A ground-state mean from energy bounds: a multi-spin Ising model in a transverse field on an infinite decorated chain of four sites per cell

Each site has a spin ½ with Pauli matrices X, Y, Z, and a string is a product of these. H is the sum of h over all shifts of the site numbers by multiples of 4. Its ground-state energy is e₀ for each copy of h. Enclose ⟨O⟩ in any ground state that those shifts leave unchanged, for
  (a) h = −Z₂Z₃Z₅Z₆ − 2X₁ − 2X₂ − 2X₃ − 2X₄
    O = Z₂Z₃Z₅Z₆
  (b) h = Z₂Z₃Z₅Z₆ − X₁ − X₂ − 5X₃ − X₄
    O = −Z₂Z₃Z₅Z₆
  (c) h = 4Z₂Z₃Z₅Z₆ − X₁ − X₂ − X₃ − X₄
    O = −Z₂Z₃Z₅Z₆
  (d) h = 2Z₂Z₃Z₅Z₆ − X₁ − 5X₂ − 4X₃ − 4X₄
    O = −Z₂Z₃Z₅Z₆

Bounds are rounded outwards (lower ones down, upper ones up). Percentages come from the rounded numbers as printed.

(a) For an upper bound, take the state with X₁ = X₂ = X₃ = X₄ = 1, repeated every four sites. Only products of the fixed strings have nonzero means, so ⟨Z₂Z₃Z₅Z₆⟩ = 0. This gives ⟨h⟩ = −2 − 2 − 2 − 2 = −8.

From here on, consider only states that H's shifts leave unchanged, so that a string and its shifts have the same mean. If K = h + λO has ⟨K⟩ ≥ L in every such state, then in a ground state λ⟨O⟩ is at least L minus the trial energy.

For λ = 1, K = −2X₁ − 2X₂ − 2X₃ − 2X₄. On any set of mutually anticommuting strings P, Σ⟨P⟩² ≤ 1, because the operator Σ⟨P⟩P has the mean Σ⟨P⟩² and squares to that same number. These inequalities can be added with weights. The weighted sets
  1 × {X₁}
  1 × {X₂}
  1 × {X₃}
  1 × {X₄}
add up to ⟨X₁⟩² + ⟨X₂⟩² + ⟨X₃⟩² + ⟨X₄⟩² ≤ 4. By Cauchy–Schwarz, with each squared coupling divided by its coefficient in that sum,
  ⟨K⟩² ≤ 4·(4 + 4 + 4 + 4) = 64,
so ⟨O⟩ ≥ (−√64 + 8) ≥ 0.000.

For λ = −1, K = −2Z₂Z₃Z₅Z₆ − 2X₁ − 2X₂ − 2X₃ − 2X₄. The weighted sets
  1 × {X₄}
  1 × {Z₂Z₃Z₅Z₆, X₂}
  1 × {Z₂Z₃Z₅Z₆, X₃}
  1 × {Z₂Z₃Z₅Z₆, X₅}
add up to 3⟨Z₂Z₃Z₅Z₆⟩² + ⟨X₁⟩² + ⟨X₂⟩² + ⟨X₃⟩² + ⟨X₄⟩² ≤ 4. By Cauchy–Schwarz,
  ⟨K⟩² ≤ 4·(4/3 + 4 + 4 + 4 + 4) = 208/3,
so ⟨O⟩ ≤ (√(208/3) − 8) ≤ 0.327.

Hence 0.000 ≤ ⟨O⟩ ≤ 0.327, which is 16% of [−1, 1]. Numerically (uncertified, on a ring of 12 sites) ⟨O⟩ ≈ 0.125.

(b) For an upper bound, take the state with X₁ = X₂ = X₃ = X₄ = 1, repeated every four sites. Then ⟨Z₂Z₃Z₅Z₆⟩ = 0. This gives ⟨h⟩ = −1 − 1 − 5 − 1 = −8.

For λ = 1, K = −X₁ − X₂ − 5X₃ − X₄. The weighted sets
  1 × {X₁}
  1 × {X₂}
  5 × {X₃}
  1 × {X₄}
add up to ⟨X₁⟩² + ⟨X₂⟩² + 5⟨X₃⟩² + ⟨X₄⟩² ≤ 8. By Cauchy–Schwarz,
  ⟨K⟩² ≤ 8·(1 + 1 + 25/5 + 1) = 64,
so ⟨O⟩ ≥ (−√64 + 8) ≥ 0.000.

For λ = −1, K = 2Z₂Z₃Z₅Z₆ − X₁ − X₂ − 5X₃ − X₄. The weighted sets
  1 × {X₄}
  1 × {Z₂Z₃Z₅Z₆, X₂}
  5 × {Z₂Z₃Z₅Z₆, X₃}
  1 × {Z₂Z₃Z₅Z₆, X₅}
add up to 7⟨Z₂Z₃Z₅Z₆⟩² + ⟨X₁⟩² + ⟨X₂⟩² + 5⟨X₃⟩² + ⟨X₄⟩² ≤ 8. By Cauchy–Schwarz,
  ⟨K⟩² ≤ 8·(4/7 + 1 + 1 + 25/5 + 1) = 480/7,
so ⟨O⟩ ≤ (√(480/7) − 8) ≤ 0.281.

Hence 0.000 ≤ ⟨O⟩ ≤ 0.281, which is 14% of [−1, 1]. Numerically ⟨O⟩ ≈ 0.124.

(c) For an upper bound, start from the state with X₁ = X₂ = X₃ = X₄ = 1, repeated every four sites. With c = cos θ and s = sin θ, U = exp(iθG/2) has U†PU = cP + i·sPG if P anticommutes with G. Apply U, with all its repeats, for
  G = Z₂Y₃Z₅Z₆, c₁ = 3/5, s₁ = −4/5
Only products of the fixed strings have nonzero means in the starting state, so ⟨Z₂Z₃Z₅Z₆⟩ = s₁ = −4/5, ⟨X₁⟩ = ⟨X₃⟩ = c₁ = 3/5, ⟨X₂⟩ = c₁² = 9/25, ⟨X₄⟩ = 1. This gives ⟨h⟩ = 4·(−4/5) − 3/5 − 9/25 − 3/5 − 1 = −5.76.

For λ = 2, K = 2Z₂Z₃Z₅Z₆ − X₁ − X₂ − X₃ − X₄. The weighted sets
  4 × {X₄}
  5 × {Z₂Z₃Z₅Z₆, X₂}
  5 × {Z₂Z₃Z₅Z₆, X₃}
  5 × {Z₂Z₃Z₅Z₆, X₅}
add up to 15⟨Z₂Z₃Z₅Z₆⟩² + 5⟨X₁⟩² + 5⟨X₂⟩² + 5⟨X₃⟩² + 4⟨X₄⟩² ≤ 19. By Cauchy–Schwarz,
  ⟨K⟩² ≤ 19·(4/15 + 1/5 + 1/5 + 1/5 + 1/4) = 1273/60,
so ⟨O⟩ ≥ (−√(1273/60) + 5.76)/2 ≥ 0.576.

For λ = −4, K = 8Z₂Z₃Z₅Z₆ − X₁ − X₂ − X₃ − X₄. The weighted sets
  1 × {X₄}
  3 × {Z₂Z₃Z₅Z₆, X₂}
  3 × {Z₂Z₃Z₅Z₆, X₃}
  3 × {Z₂Z₃Z₅Z₆, X₅}
add up to 9⟨Z₂Z₃Z₅Z₆⟩² + 3⟨X₁⟩² + 3⟨X₂⟩² + 3⟨X₃⟩² + ⟨X₄⟩² ≤ 10. By Cauchy–Schwarz,
  ⟨K⟩² ≤ 10·(64/9 + 1/3 + 1/3 + 1/3 + 1) = 820/9,
so ⟨O⟩ ≤ (√(820/9) − 5.76)/4 ≤ 0.947.

Hence 0.576 ≤ ⟨O⟩ ≤ 0.947, which is 19% of [−1, 1]. Numerically ⟨O⟩ ≈ 0.782.

(d) For an upper bound, take the state with X₁ = X₂ = X₃ = X₄ = 1, repeated every four sites. Then ⟨Z₂Z₃Z₅Z₆⟩ = 0. This gives ⟨h⟩ = −1 − 5 − 4 − 4 = −14.

For λ = 2, K = −X₁ − 5X₂ − 4X₃ − 4X₄. The weighted sets
  1 × {X₁}
  5 × {X₂}
  4 × {X₃}
  4 × {X₄}
add up to ⟨X₁⟩² + 5⟨X₂⟩² + 4⟨X₃⟩² + 4⟨X₄⟩² ≤ 14. By Cauchy–Schwarz,
  ⟨K⟩² ≤ 14·(1 + 25/5 + 16/4 + 16/4) = 196,
so ⟨O⟩ ≥ (−√196 + 14)/2 ≥ 0.000.

For λ = −2, K = 4Z₂Z₃Z₅Z₆ − X₁ − 5X₂ − 4X₃ − 4X₄. The weighted sets
  4 × {X₄}
  5 × {Z₂Z₃Z₅Z₆, X₂}
  4 × {Z₂Z₃Z₅Z₆, X₃}
  1 × {Z₂Z₃Z₅Z₆, X₅}
add up to 10⟨Z₂Z₃Z₅Z₆⟩² + ⟨X₁⟩² + 5⟨X₂⟩² + 4⟨X₃⟩² + 4⟨X₄⟩² ≤ 14. By Cauchy–Schwarz,
  ⟨K⟩² ≤ 14·(16/10 + 1 + 25/5 + 16/4 + 16/4) = 1092/5,
so ⟨O⟩ ≤ (√(1092/5) − 14)/2 ≤ 0.390.

Hence 0.000 ≤ ⟨O⟩ ≤ 0.390, which is 20% of [−1, 1]. Numerically ⟨O⟩ ≈ 0.133.